Consistent marginals for the spin-½ XXZ bond-alternating chain with a staggered field along z

Each cell n ∈ ℤ has spins aₙ and bₙ of length ½ (ħ = 1), and

H = Σₙ [aˣₙbˣₙ + aʸₙbʸₙ + 2 aᶻₙbᶻₙ + 0.5 (bˣₙaˣₙ₊₁ + bʸₙaʸₙ₊₁) + bᶻₙaᶻₙ₊₁ + 0.25 aᶻₙ − 0.25 bᶻₙ].

Bound the ground-state energy per cell, e, by requiring a cluster's density matrix to look translation invariant.

Gaps and percentages come from the printed, rounded numbers, unless stated otherwise.

On the consecutive sites a₁, b₁, a₂, b₂ (written a₁…b₂), sharing each term equally among its copies gives

K = (1/2) (aˣ₁bˣ₁ + aʸ₁bʸ₁ + aˣ₂bˣ₂ + aʸ₂bʸ₂ + bˣ₁aˣ₂ + bʸ₁aʸ₂) + aᶻ₁bᶻ₁ + aᶻ₂bᶻ₂ + bᶻ₁aᶻ₂ + (1/8) (aᶻ₁ + aᶻ₂) − (1/8) (bᶻ₁ + bᶻ₂),

whose translates add up to H. The sectors of K begin at −1.205843 for total Sᶻ = 0 (6 states), −0.600 for ±1 (4) and 0.75 for ±2 (1). So e ≥ −1.20585 (bounds are verified and rounded outwards). Averaged over translations, the true state has the same reduced density matrix (marginal) on a₁b₁ and a₂b₂, and minimizing ⟨K⟩ under that condition raises the bound to −1.19701. To see what matters, each row below requires one more operator to have the same mean on all its copies in the cluster. Each was picked for its gain and simplicity, from up to 13 tried at that step.

operator | copies' means in the previous optimal density matrix | e ≥ | part of the full gain so far | lost if only this row is dropped (from unrounded values)
aᶻₙ | −0.371, −0.350 | −1.20525 | 7% | 13%
aˣₙbˣₙ + aʸₙbʸₙ | −0.324, −0.302 | −1.19812 | 87% | under 0.1%
bᶻₙ | 0.340, 0.354 | −1.19701 | 100% | 13%

The multipliers of these conditions add terms that cancel between translates. Rounded, they give the certificate

K′ = 0.5 (aˣ₁bˣ₁ + aʸ₁bʸ₁) + 0.5 (aˣ₂bˣ₂ + aʸ₂bʸ₂) + aᶻ₁bᶻ₁ + aᶻ₂bᶻ₂ + 0.5 (bˣ₁aˣ₂ + bʸ₁aʸ₂) + bᶻ₁aᶻ₂ − 0.28125 aᶻ₁ + 0.53125 aᶻ₂ − 0.53125 bᶻ₁ + 0.28125 bᶻ₂.

On ↑↑↓↓, ↑↓↑↓, ↑↓↓↑, ↓↑↑↓, ↓↑↓↑, ↓↓↑↑ the matrix is [[−0.5625, 0.25, 0, 0, 0, 0], [0.25, −0.5, 0.25, 0.25, 0, 0], [0, 0.25, −0.25, 0, 0.25, 0], [0, 0.25, 0, −0.25, 0.25, 0], [0, 0, 0.25, 0.25, −1, 0.25], [0, 0, 0, 0, 0.25, 1.0625]]. The sectors of K′ begin at −1.197004 for total Sᶻ = 0, −0.907 for ±1 and 0.75 for ±2. So e ≥ −1.19701.

On a₁…a₃, equal shares give −1.2270, and equal marginals on a₁b₁a₂ and a₂b₂a₃ give −1.1830.

operator | copies' means in the previous optimal density matrix | e ≥ | part of the full gain so far | lost if only this row is dropped (from unrounded values)
aᶻₙ | −0.31, −0.38, −0.48 | −1.1997 | 62% | 73%
aᶻₙbᶻₙ | −0.246, −0.225 | −1.1889 | 87% | 4%
aˣₙbˣₙ + aʸₙbʸₙ | −0.322, −0.292 | −1.1847 | 96% | 12%
bˣₙaˣₙ₊₁ + bʸₙaʸₙ₊₁ | −0.066, −0.100 | −1.1832 | 99.5% | 3%

Rounded, the multipliers of these conditions give

K″ = 0.12 (aˣ₁bˣ₁ + aʸ₁bʸ₁) + 0.88 (aˣ₂bˣ₂ + aʸ₂bʸ₂) + 0.34 aᶻ₁bᶻ₁ + 1.66 aᶻ₂bᶻ₂ + 0.34 (bˣ₁aˣ₂ + bʸ₁aʸ₂) + 0.16 (bˣ₂aˣ₃ + bʸ₂aʸ₃) + 0.5 bᶻ₁aᶻ₂ + 0.5 bᶻ₂aᶻ₃ − 0.16 aᶻ₁ + 0.59 aᶻ₂ − 0.18 aᶻ₃ − 0.125 bᶻ₁ − 0.125 bᶻ₂.

The lowest sectors of K″ begin at −1.183 for total Sᶻ = −½, −1.1847 for ½ and −1.145 for 3/2. So e ≥ −1.1847. The last row's −1.1832 uses the multipliers before rounding, and the full −1.1830 uses all the conditions, in separate certificates.

Matrix-product states of bond dimension χ give e ≤ −1.1779 (χ = 2), −1.181683 (χ = 4) and −1.181695 (χ = 8 to 32). The best product state found has −1.000000, so the correlation energy is about 0.181695. The table's three lower bounds impose no condition, equal means for the terms of H, and equal marginals. The gap from the third to −1.181695 is given relative to the correlation energy.

best cluster tried of each length | states | no condition | terms of H | marginals | gap | time
a₁b₁a₂ | 8 | −1.259 | −1.216 | −1.216 | 19% | 0.03 s
a₁…b₂ | 16 | −1.20585 | −1.19701 | −1.19701 | 8.4% | 0.04 s
a₁…a₃ | 32 | −1.2270 | −1.1831 | −1.1830 | 0.72% | 0.05 s
a₁…b₃ | 64 | −1.197 | −1.1830 | −1.1830 | 0.72% | 0.07 s
a₁…a₄ | 128 | −1.213 | −1.18186 | −1.18183 | 0.074% | 0.1 s
a₁…b₄ | 256 | −1.193 | −1.18186 | −1.18183 | 0.074% | 0.2 s
a₁…a₅ | 512 | −1.2053 | −1.181737 | −1.181711 | 0.0088% | 2 s

Hence −1.181711 ≤ e ≤ −1.181695. The lower bound comes from the marginals on a₁…a₅, by a separate certificate that is not printed.

uncertified mean | optimum on 4 spins | on 9 | trial state
aˣₙbˣₙ + aʸₙbʸₙ | −0.326 | −0.306 | −0.306
aᶻₙbᶻₙ | −0.241 | −0.244 | −0.244
bˣₙaˣₙ₊₁ + bʸₙaʸₙ₊₁ | −0.107 | −0.072 | −0.072
bᶻₙaᶻₙ₊₁ | −0.164 | −0.161 | −0.161
aᶻₙ | −0.345 | −0.383 | −0.384
bᶻₙ | 0.345 | 0.383 | 0.384

The optimum has entropy under 0.01 bits on a₁…b₂ but 0.27 on a₁b₁, a drop that no translation-invariant state can have. On a₁…a₅ the drop is 0.055 bits.

With coefficient g on O = −aᶻₙ + bᶻₙ, equal marginals within a₁…b₄ and freshly optimized trial states with χ ≤ 16 give:

g | e ≥ | e ≤ | product state | gap | ⟨O⟩ at the optimum | in the trial state
−0.125 | −1.09456 | −1.09380 | −0.87500 | 0.35% | 0.602 | 0.613
−0.25 | −1.18183 | −1.181695 | −1.000000 | 0.074% | 0.765 | 0.767
−0.375 | −1.282269 | −1.282235 | −1.125000 | 0.022% | 0.834 | 0.834
−0.5 | −1.389180 | −1.389167 | −1.250000 | 0.0093% | 0.873 | 0.873
−0.75 | −1.613630 | −1.613627 | −1.500000 | 0.0026% | 0.917 | 0.917